²²Na in the d5/2–s1/2–d3/2 shell model with a Gaussian force

²²Na is modelled as three protons and three neutrons outside an inert ¹⁶O core, in the finite basis of the orbits 0d5/2, 1s1/2 and 0d3/2 at ε = 0, 0.9 and 5.1 MeV. They interact only through the force v exp(−r₁₂²/b²), for oscillator orbitals of length b, with v = −36, −24, −6 and 15 MeV in triplet-even, singlet-even, triplet-odd and singlet-odd states. Bound the ground-state energy E, the lowest of 6,116 levels.

Bounds are rounded outwards (lower ones down, upper ones up). Gaps come from the printed numbers, and each set of other percentages is rounded to sum to 100%, counting any unlisted rest.

Diagonal elements of the interaction V, in MeV:
d5/2–d5/2, J = 0…5: −2.16, −1.15, −0.92, −1.24, −0.55, −2.82
d5/2–s1/2, J = 2, 3: −0.69, −2.78 (T = 0) and −1.22, −0.28 (T = 1)
d5/2–d3/2, J = 1…4: −3.71, −2.22, −0.99, −2.82 (T = 0) and −0.43, −0.63, −0.21, −1.55 (T = 1)
s1/2–s1/2, J = 0, 1: −1.95, −2.93
s1/2–d3/2, J = 1, 2: −2.78, −1.39 (T = 0) and −0.28, −0.91 (T = 1)
d3/2–d3/2, J = 0…3: −1.58, −1.26, −0.58, −2.28
Between J = 0 pairs in d5/2, s1/2, d3/2, V ≈ [−2.16, −0.64, −1.41; −0.64, −1.95, −0.52; −1.41, −0.52, −1.58].

Average over all determinants of protons (d5/2)³, neutrons (d5/2)³. Pair counts times means of the unrounded V, isospin 0 then 1, are 5.25·(−2.057) + 9.75·(−0.778) for d5/2–d5/2. With Σε = 0, this centroid gives E ≤ −18.38.

H is the sum over 15 pairs of V + (ε₁ + ε₂)/5, whose lowest eigenvalues, with their (J, T), are at least −4.868 (1, 0), −3.568 (3, 0), −3.177 (0, 1) and −2.973 (2, 0). So E ≥ 15·(−4.868) ≥ −73.02. By Yang's bound one pair state holds at most 6·20/(2·24) = 5/2 pairs, so filling the multiplets gives E ≥ (15/2)·(−4.868) + (15/2)·(−3.568) ≥ −63.27.

Minimizing ⟨H⟩ over two-body density matrices that obey necessary conditions gives a lower bound. Coupled to good angular momentum, the matrix has 63 entries. D, Q and G require ⟨O†O⟩ ≥ 0 for O = aa, a†a† and a†a, and T1 and T2 require ⟨O†O + OO†⟩ ≥ 0 for a†a†a† and a†a†a, in blocks labelled by the rank and isospin of O. Where a row's optimum clearly violates a block not yet imposed, one is named.
conditions | blocks, largest size | E ≥ | gap | violated eigenvalue | time
D | 10, 5 | −73.02 | 541% | G(0, 1): −1.3 | 20 ms
DQ | 20, 5 | −73.02 | 541% | G(0, 1): −1.3 | 30 ms
DG | 22, 8 | −32.77 | 69% | T2(5/2, 1/2): −0.14 | 60 ms
DQG | 32, 8 | −32.77 | 69% | T2(5/2, 1/2): −0.14 | 80 ms
+T1 | 45, 22 | −32.77 | 69% | T2(5/2, 1/2): −0.14 | 0.2 s
+T2 | 60, 66 | −30.83 | 46% | – | 0.7 s
From above, Hartree–Fock (80 ms) gives −25.46 and diagonalization (6,116 states, 0.4 s) gives −26.90. So −30.83 ≤ E ≤ −26.90 MeV, with the lower bound from the +T2 row, whose own certificate isn't printed. Gaps to that upper bound are shares of 8.52 MeV, the trial state's gain below the centroid.

In the trial state, the DQG certificate's squares make up its gap of 5.87 MeV (G 86%, D 14%). Of its 12 G blocks, these matter most. Listed, from unrounded values, are the lowest eigenvalue at the DQ optimum, the MeV lost if the block is dropped, its squares' value in the trial state, and the main transitions in its leading square.
block | eigenvalue | loss | value | transitions
(0, 1) | −1.35 | 6.9 | 0.01 | 47% d5/2→d5/2, 39% d3/2→d3/2, 14% s1/2→s1/2
(1, 0) | −0.93 | 3.3 | 0.51 | 49% d3/2→d3/2, 29% d3/2→d5/2, 13% d5/2→d5/2
(1, 1) | −0.23 | 2.2 | 1.97 | 48% d3/2→d5/2, 21% d5/2→d5/2, 15% s1/2→s1/2
(2, 0) | −1.11 | 0.73 | 0.75 | 73% d3/2→s1/2, 12% s1/2→d5/2, 7% s1/2→d3/2
(2, 1) | −1.11 | 0.47 | 0.35 | 38% d3/2→s1/2, 23% d3/2→d5/2, 18% s1/2→d5/2
(3, 0) | −0.92 | 0.30 | 0.76 | 52% d3/2→d5/2, 26% d3/2→d3/2, 19% d5/2→d5/2
(3, 1) | −0.24 | 0.23 | 0.70 | 28% d5/2→s1/2, 25% d5/2→d5/2, 23% s1/2→d5/2

The orbits' occupations (uncertified), and the number of pairs in the fullest J = 0 isotriplet, with I the total spin:
optimum | d5/2 | s1/2 | d3/2 | pairs | ⟨I²⟩
DQ | 3.02 | 1.35 | 1.63 | <0.001 | −104.3
DQG | 3.90 | 1.45 | 0.66 | 1.44 | 0.6
+T1 | 3.90 | 1.45 | 0.66 | 1.44 | 0.6
+T2 | 3.85 | 1.57 | 0.58 | 1.52 | 0.3
Hartree–Fock | 4.46 | 1.19 | 0.34 | 0.67 | 25.2
diagonalization | 4.29 | 1.23 | 0.48 | 0.77 | 2.0

With ⟨H⟩ ≤ −26.9 added, the last rung proves that the lowest state has, on average, 1.79 to 5.79 nucleons in d5/2, 0.00 to 3.60 in s1/2 and 0.00 to 1.98 in d3/2. So d5/2 holds at least 0.21 fewer than the 6 of simple filling.